Classical spins with pseudo-dipolar terms on the diamond lattice, with J₁, P₁, J₂ and J₃

The infinite diamond lattice has sites (0,0,0), (1,1,1), repeated with periods (2,2,0), (2,0,2) and (0,2,2), with metric R² = x² + y² + z². Each site has a classical unit vector S in three dimensions, and each pair of class 1 has the energy J₁ S·S′ + P₁(n·S)(n·S′), each pair of class 2 has the energy J₂ S·S′ and each pair of class 3 has the energy J₃ S·S′. For the separation (x, y, z) from S to S′, n is the shortest integer vector along it.

class | R² | example | pairs per site
1 | 3 | (0,0,0) to (1,1,1) | 2
2 | 8 | (0,0,0) to (2,2,0) | 6
3 | 11 | (0,0,0) to (−3,1,1) | 6

Bound the ground-state energy per site, E₀, for (J₁, P₁, J₂, J₃) = (−6, 1, −1, 1), (1, −3, −3, −2), (−1, −2, 3, 1) and (3, −1, 1, 1).

Lower bounds given as decimals are rounded down. Gaps come from the printed bounds.

The Luttinger–Tisza method relaxes |S| = 1 on every site to ⟨|S|²⟩ = 1 on average. The energy is then a quadratic form in Fourier modes, so E₀ ≥ min λ(k), where λ is the lowest eigenvalue of Λ = ½ Σ M e^(ik·r), summed over the separations r from one sublattice to another, with M the matrix of a bond S·MS′. Here k·r = ux + vy + wz, and the sublattices are those of (0,0,0) and (1,1,1). The nonzero upper entries are
Λ(1x,1x) = Λ(1y,1y) = Λ(1z,1z) = Λ(2x,2x) = Λ(2y,2y) = Λ(2z,2z) = 2J₂(cos 2u cos 2v + cos 2u cos 2w + cos 2v cos 2w)
Λ(1x,2x) = Λ(1y,2y) = Λ(1z,2z) = 2J₁(cos u cos v cos w − i sin u sin v sin w) + 2P₁(cos u cos v cos w − i sin u sin v sin w) + 2J₃(cos 3u cos v cos w + i sin 3u sin v sin w + cos u cos 3v cos w + i sin u sin 3v sin w + cos u cos v cos 3w + i sin u sin v sin 3w)
Λ(1x,2y) = Λ(1y,2x) = 2P₁(i cos u cos v sin w − sin u sin v cos w)
Λ(1x,2z) = Λ(1z,2x) = 2P₁(i cos u sin v cos w − sin u cos v sin w)
Λ(1y,2z) = Λ(1z,2y) = −2P₁(cos u sin v sin w − i sin u cos v cos w)

Symmetric points of the zone, with some exact eigenvalues, are:
k₁ = (0°, 0°, 0°): 6J₂ − 2J₁ − 2P₁ − 6J₃ (×3), 2J₁ + 2P₁ + 6J₂ + 6J₃ (×3)
k₂ = (90°, 0°, 0°): −2P₁ − 2J₂ (×2), −2J₂ (×2), 2P₁ − 2J₂ (×2)
k₃ = (90°, 45°, 0°): −2P₁ − 2J₂ (×2), −2J₂ (×2), 2P₁ − 2J₂ (×2)
k₄ = (45°, 45°, 45°): J₁ − P₁ − 3J₃, J₁ + 2P₁ − 3J₃ (×2), 3J₃ − J₁ − 2P₁ (×2), P₁ + 3J₃ − J₁

For (−6, 1, −1, 1), the largest singular value of M is 6 in class 1, 1 in class 2 and 1 in class 3, so term by term E₀ ≥ −2·6 − 6·1 − 6·1 = −24.
In floating point, λ = −10, 0, 0, −10 at the symmetric points. The least found is −10, at k₁ and k₄. A grid of N steps along each reciprocal period misses at most B(2π/N)²/8, where B sums bounds on Λ's second derivatives in those phases. With B = 117/4, the grids N = 8, 64, 512 (refined only where needed, in interval arithmetic) each have the least λ = −10, and so prove E₀ ≥ −12.3, −10.036, −10.0006, in 30 s.
Parallel spins along (1,0,0) have energies per site, coupling by coupling, of (−12, 2, −6, 6) and E = −10. So −10.0006 ≤ E₀ ≤ −10. Relative to the size of the upper bound, the gaps were 140% (terms) and 0.0060% (Luttinger–Tisza, all from the grid and rounding).

For (1, −3, −3, −2), the largest singular value of M is 8 in class 1, 3 in class 2 and 2 in class 3, so term by term E₀ ≥ −2·8 − 6·3 − 6·2 = −46.
Here λ = −34, 0, 0, −10 at the symmetric points. The least found is −34, at k₁. With B = 243/4, the grids N = 8, 64, 8192 each have the least λ = −34, and so prove E₀ ≥ −38.7, −34.074, −34.0001, in 0.2 s.
Parallel spins along (1,0,0) have energies (2, −6, −18, −12) and E = −34. So −34.0001 ≤ E₀ ≤ −34. The gaps were 35% (terms) and 0.00029% (Luttinger–Tisza, all from the grid and rounding).

For (−1, −2, 3, 1), the largest singular value of M is 7 in class 1, 3 in class 2 and 1 in class 3, so term by term E₀ ≥ −2·7 − 6·3 − 6·1 = −38.
Here λ = 18, −10, −10, −8 at the symmetric points. The least found is −109/10, at k = (67.2°, 67.2°, 0°). With B = 189/4, the grids N = 8, 64, 8192 have the least λ = −10.8995, −10.8995, −109/10, and so prove E₀ ≥ −14.6, −10.957, −10.9001, in 8 s. The eigenvector there is linearly polarized.
Coplanar spins with periods (2,0,2), (2,0,−2), (0,4,0), pointing along [0,0,1] at (0,0,0); [1,0,0] at (1,1,1); [0,0,−1] at (2,2,0); [−1,0,0] at (3,3,1), have energies (0, −4, −6, 0) and E = −10. So −10.9001 ≤ E₀ ≤ −10. The gaps were 280% (terms) and 9.0% (Luttinger–Tisza).

For (3, −1, 1, 1), the largest singular value of M is 3 in class 1, 1 in class 2 and 1 in class 3, so term by term E₀ ≥ −2·3 − 6·1 − 6·1 = −18.
Here λ = −4, −4, −4, −2 at the symmetric points. The least found is −25/6, at k = (90°, 16.8°, 16.8°). With B = 207/8, the grids N = 8, 64, 8192 have the least λ = −4.0711, −4.1666, −4.16667, and so prove E₀ ≥ −6.1, −4.198, −4.1667, in 8 s. The eigenvector there is linearly polarized.
Collinear spins with periods (2,2,0), (2,0,2), (0,2,2), pointing along [0,−1,0] at (0,0,0); [0,1,0] at (1,1,1), have energies (−6, 2, 6, −6) and E = −4. So −4.1667 ≤ E₀ ≤ −4. The gaps were 350% (terms) and 4.2% (Luttinger–Tisza).